How much frustration a ferromagnet on the ruby lattice with the diameters of its hexagons survives, J = (−1, −1, J₃)

Spins 1/2 sit on the infinite ruby lattice with the diameters of its hexagons. Its 2D cell has six sites (A1 to A6), and A3(0,1) is A3 shifted by (0,1) cells. Each cell's 15 bonds form three symmetry classes:
class 1, J₁ = −1: A1–A4, A1–A5, A2–A3, A2–A6, A3–A6, A4–A5 (making triangles)
class 2, J₂ = −1: A1–A2, A1–A3(0,1), A2–A4(−1,0), A3–A5(−1,0), A4–A6(0,1), A5–A6 (making hexagons)
class 3, J₃ > 0: A1–A6(−1,1), A2–A5(−1,1), A3–A4(−1,−1) (diameters, making dimers)
H = Σ J Sᵢ·Sⱼ counts each bond once, with ħ = 1. Bound J₃*, the largest J₃ at which the fully polarized state is a ground state.

Bounds are rounded outwards (lower ones down, upper ones up), and a tiny safety margin can shift even round values. Gaps and percentages come from the printed bounds.

Let p₁, p₂, p₃ average the singlet projector Π = 1/4 − S·S by class. A cell's energy exceeds the polarized state's by 6p₁ + 6p₂ − 3J₃p₃. Three spins obey aΠ₁₂ + bΠ₂₃ ≥ Π₁₃/(1/a + 1/b) for a, b > 0, like conductances in series. The path A1–A3(0,1)–A5(−1,1)–A6(−1,1) spans a class-3 bond. Sharing each ferromagnetic coupling among that path's symmetry copies gives 2/3 to each of its three class-2 bonds. So J₃* ≥ 1/(3 × 3/2) = 2/9.

To test magnons of long wavelength, tilt the spins by small angles proportional to u = 0, −1, −1, 0, 0, −1 on A1, A2, A3, A4, A5, A6, growing by 3 and 0 per cell along the axes. A bond's Π is then proportional to (Δu)², and by class Σ(Δu)² is 0, 4 × 1² + 2 × 2² = 12 and 2 × 2² + 4² = 24. So J₃* ≤ 12/24 = 1/2 = 0.5.

Each of these optimized states lies below the polarized one for J₃ over its entry, by interval arithmetic.
state | J₃* ≤
24 unentangled spins, repeated by (2,−4) (1,0), with p₃ = 0.08 | 0.559
two 12-site clusters, repeated by (2,−4) (1,0), with p₃ = 0.26 | 0.533
two 12-site clusters joined by eight 3-site gates, repeated by (2,−4) (1,0), with p₃ = 0.61 | 0.515
A search for compact bound states of two, three or four magnons found none that beats one magnon.

Spread the coefficients of 6p₁ + 6p₂ − 3J₃p₃ over a cluster to make an operator W, perhaps with added terms whose weights cancel over equivalent places. If W ≥ 0, then summing its symmetry copies shows that no state lies below the polarized one, so J₃* ≥ J₃. Here are five of 38 clusters tried with tuned weights, each the best trade-off of bound and simplicity in its size range, except III, picked as a weaker contrast:
I, A1 with three of its five neighbours and four further sites: A1, A6(−1,1), A2, A3(0,1), A4(−1,0), A5(−1,1), A6, A6(0,1)
II, a square with six of its ten neighbours: A1, A2, A4(−1,0), A3(0,1), A5(−1,1), A6(−1,1), A5, A6, A3, A4
III, a square with six of its ten neighbours: A1, A2, A5(−1,1), A6(−1,1), A3(0,1), A4(−1,0), A3, A4, A3(−1,1), A4(−1,1)
IV, A1 with its five neighbours and six further sites: A1, A6(−1,1), A4, A5, A2, A3(0,1), A4(−1,0), A5(−1,1), A6, A6(0,1), A3, A2(0,1)
V, A1 with its five neighbours and eight further sites: A1, A6(−1,1), A4, A5, A2, A3(0,1), A4(−1,0), A5(−1,1), A6, A6(0,1), A3, A2(0,1), A2(−1,1), A3(−1,1)
The table has the best J₃ at which a search by Newton's method certified each, to 0.001, with the number of free weights in brackets.
cluster | sites | equal weights | tuned weights | added pair terms | added four-site terms | gap relative to 0.500 | seconds
I | 8 | 0.315 | 0.336 (3) | 0.337 (6) | 0.341 (23) | 32% | 0.8
II | 10 | 0.292 | 0.352 (7) | 0.355 (15) | not run | 29% | 2
III | 10 | 0.323 | 0.337 (2) | 0.337 (3) | 0.343 (12) | 31% | 1
IV | 12 | 0.291 | 0.365 (8) | 0.368 (23) | not run | 26% | 6
V | 14 | 0.288 | 0.374 (10) | 0.376 (34) | not run | 25% | 32

At J₃ = 0.37, number the sites of V from 1 to 14 and share out these weights evenly:
Π, class 1, total 6: 1.53 over 1–3, 1–4; 2.37 over 2–13, 2–14; −0.29 over 3–4; 1.82 over 5–9, 6–10; 1.91 over 5–11, 6–12; −0.78 over 9–11, 10–12; −0.56 over 13–14
Π, class 2, total 6: 2.21 over 1–5, 1–6; 1.87 over 2–7, 2–8; 0.01 over 3–10, 4–9; 1.91 over 5–7, 6–8
Π, class 3, total −1.11: −0.54 over 1–2; −0.57 over 5–8, 6–7
Interval Cholesky factorization proves W ≥ 0.0052 outside the polarized multiplet, where it vanishes, so J₃* ≥ 0.37. The table's 0.374 comes from a separate certificate at that J₃, with the weights tuned to seven decimals.

The best lower bound is the table's entry for V with added pair terms, whose certificate isn't printed. So 0.376 ≤ J₃* ≤ 0.500. Cluster V closes 55% of the distance from 2/9 to 0.500. No state tried beats the single magnon's 0.500, but the bounds leave room for one.